A ground-state bootstrap for a spin-½ chain with XX, XZ, ZX and Z terms

Each site n ∈ ℤ has a spin ½, with Pauli matrices Xₙ, Yₙ, Zₙ, and

H = Σₙ [XₙXₙ₊₁ − XₙZₙ₊₁ − ZₙXₙ₊₁ − 2 Zₙ].

Without a trial state, bound ⟨ZₙXₙ₊₁⟩ and the energy per site, e, in every translation-invariant ground state.

Bounds are rounded outwards (lower ones down, upper ones up). Widths and percentages come from the printed bounds.

A ground state is stationary and no local operator A can lower its energy, so ⟨[H, A]⟩ = 0 and ⟨A†[H, A]⟩ ≥ 0. Here

[H, Xₙ] = 2i(−2Yₙ − Xₙ₋₁Yₙ − YₙXₙ₊₁),
[H, Yₙ] = 2i(2Xₙ + Xₙ₋₁Xₙ + Xₙ₋₁Zₙ − Zₙ₋₁Zₙ + XₙXₙ₊₁ + ZₙXₙ₊₁ − ZₙZₙ₊₁),
[H, Zₙ] = 2i(−Xₙ₋₁Yₙ + Zₙ₋₁Yₙ − YₙXₙ₊₁ + YₙZₙ₊₁).

A semidefinite program over locally translation-invariant density matrices on three spins gives only ⟨ZₙXₙ₊₁⟩ ≥ −0.708. Each line adds one equation, or the real part of one inequality, rescaled and with its strings translated to the origin. It was picked for its gain and brevity, from up to 12 violated ones tried at that step. Its value at the previous optimum and the program's new bound follow.
- A = Z₁X₂ + iZ₁Y₂: ⟨2X₁ − 4Z₁ + 4X₁X₂ − X₁Z₂ − 5Z₁X₂ − 2X₁X₂Z₃ + 2Z₁X₂Z₃⟩ ≤ −4 (was 3.54), and now ⟨ZₙXₙ₊₁⟩ ≥ −0.234.
- A = Y₁: ⟨2X₁ + 2X₁X₂ + X₁Z₂ + Z₁X₂ − 2Z₁Z₂⟩ = 0 (was −3.10), and now ⟨ZₙXₙ₊₁⟩ ≥ 0.034.
- A = 2X₁ + 2iY₁ − Z₁: ⟨4X₁ − 8Z₁ + 6X₁X₂ − 11X₁Z₂ − 11Z₁X₂ − 4Z₁Z₂⟩ ≤ −16 (was −4.29), and now ⟨ZₙXₙ₊₁⟩ ≥ 0.282.
- A = Z₁Y₂: ⟨Z₁ − 2Z₁X₂ + X₁Y₂Y₃ − Z₁X₂X₃ − Z₁Y₂Y₃ − Z₁Z₂X₃ + Z₁Z₂Z₃⟩ = 0 (was 0.82), and now ⟨ZₙXₙ₊₁⟩ ≥ 0.297.

Starting afresh from ⟨ZₙXₙ₊₁⟩ ≤ 0.708:
- A = Z₁Y₂: ⟨Z₁ − 2Z₁X₂ + X₁Y₂Y₃ − Z₁X₂X₃ − Z₁Y₂Y₃ − Z₁Z₂X₃ + Z₁Z₂Z₃⟩ = 0 (was −1.41), and now ⟨ZₙXₙ₊₁⟩ ≤ 0.686.
- A = X₁X₂ + iX₁Y₂ − X₁Z₂: ⟨X₁ + 4Z₁ − X₁X₂ + 3X₁Z₂ − Z₁X₂ − 2Z₁Z₂ − X₁Z₂X₃ − X₁Z₂Z₃⟩ ≥ 2 (was −1.11), and now ⟨ZₙXₙ₊₁⟩ ≤ 0.584.
- A = Y₁: ⟨2X₁ + 2X₁X₂ + X₁Z₂ + Z₁X₂ − 2Z₁Z₂⟩ = 0 (was 1.89), and now ⟨ZₙXₙ₊₁⟩ ≤ 0.534.
- A = X₁Y₂: ⟨X₁ + Z₁ + 2X₁X₂ − 2Y₁Y₂ + X₁X₂X₃ − X₁Y₂Y₃ + X₁Z₂X₃ − X₁Z₂Z₃⟩ = 0 (was −0.86), and now ⟨ZₙXₙ₊₁⟩ ≤ 0.516.

Starting afresh from e ≤ 2.948:
- A = X₁Y₂ + 2iY₁Y₂: ⟨4X₁ − 20Z₁ + 10X₁X₂ − 11X₁Z₂ − 9Z₁X₂ + 8Z₁Z₂ − 4Z₁X₂X₃ + 4Z₁X₂Z₃ + 4Z₁Z₂X₃⟩ ≤ −8 (was 40.99), and now e ≤ 0.207.
- A = X₂ + 2iY₂ + 2iZ₁Y₂: ⟨10Z₁ − 16X₁X₂ + 13X₁Z₂ + 21Z₁X₂ + 16Z₁Z₂ − 4Z₁X₃ − 8Z₁X₂X₃ + 8Z₁X₂Z₃ + 8Z₁Z₂X₃⟩ ≥ 8 (was −22.91), and now e ≤ −0.261.
- A = Y₁X₂: ⟨X₁ + Z₁ + 2X₁X₂ − 2Y₁Y₂ + X₁X₂X₃ + X₁Z₂X₃ − Y₁Y₂X₃ − Z₁Z₂X₃⟩ = 0 (was −1.70), and now e ≤ −0.430.

The state may be averaged over complex conjugation and over the Pauli strings that commute with H, which settles many equations. With the remaining ones that fit the window (for single strings A within it), and the inequalities of all A on k adjacent spins, the bounds are as follows. Widths are those of e, relative to the estimate |e| ≈ 2.66971 from the trial state below.

spins | k | equations | ⟨ZₙXₙ₊₁⟩ | e | width / |e| | time
3 | 2 | 5 | 0.398 to 0.492 | −2.739 to −2.492 | 9.3% | 0.06 s
4 | 3 | 22 | 0.447 to 0.472 | −2.694 to −2.654 | 1.5% | 0.8 s
5 | 3 | 92 | 0.449 to 0.4608 | −2.67585 to −2.659 | 0.63% | 2 s
6 | 3 | 376 | 0.4541 to 0.4595 | −2.6739 to −2.6667 | 0.27% | 24 s

A matrix-product state of bond dimension 16 has ⟨ZₙXₙ₊₁⟩ = 0.4563 and proves e ≤ −2.66971. On five spins:

conditions | ⟨ZₙXₙ₊₁⟩
equations only | −0.532 to 0.461
equations, k = 1 | 0.343 to 0.461
equations, k = 2 | 0.410 to 0.461
equations, k = 3 | 0.449 to 0.4608
e ≤ −2.66971 only | 0.417 to 0.503
equations, k = 3, e ≤ −2.66971 | 0.4560 to 0.4608

The interval from commutators, of width 0.0118, is 7.3 times narrower than the one from the trial energy, of width 0.086. On five spins positivity alone gives e ≥ −2.67810, and commutators raise that to −2.67585, closing about 27% of its gap to −2.66971. Without a trial state, the best bounds are 0.4541 ≤ ⟨ZₙXₙ₊₁⟩ ≤ 0.4595 and −2.6739 ≤ e ≤ −2.6667. They come from the first table's row for six spins. The programs' certificates are not printed.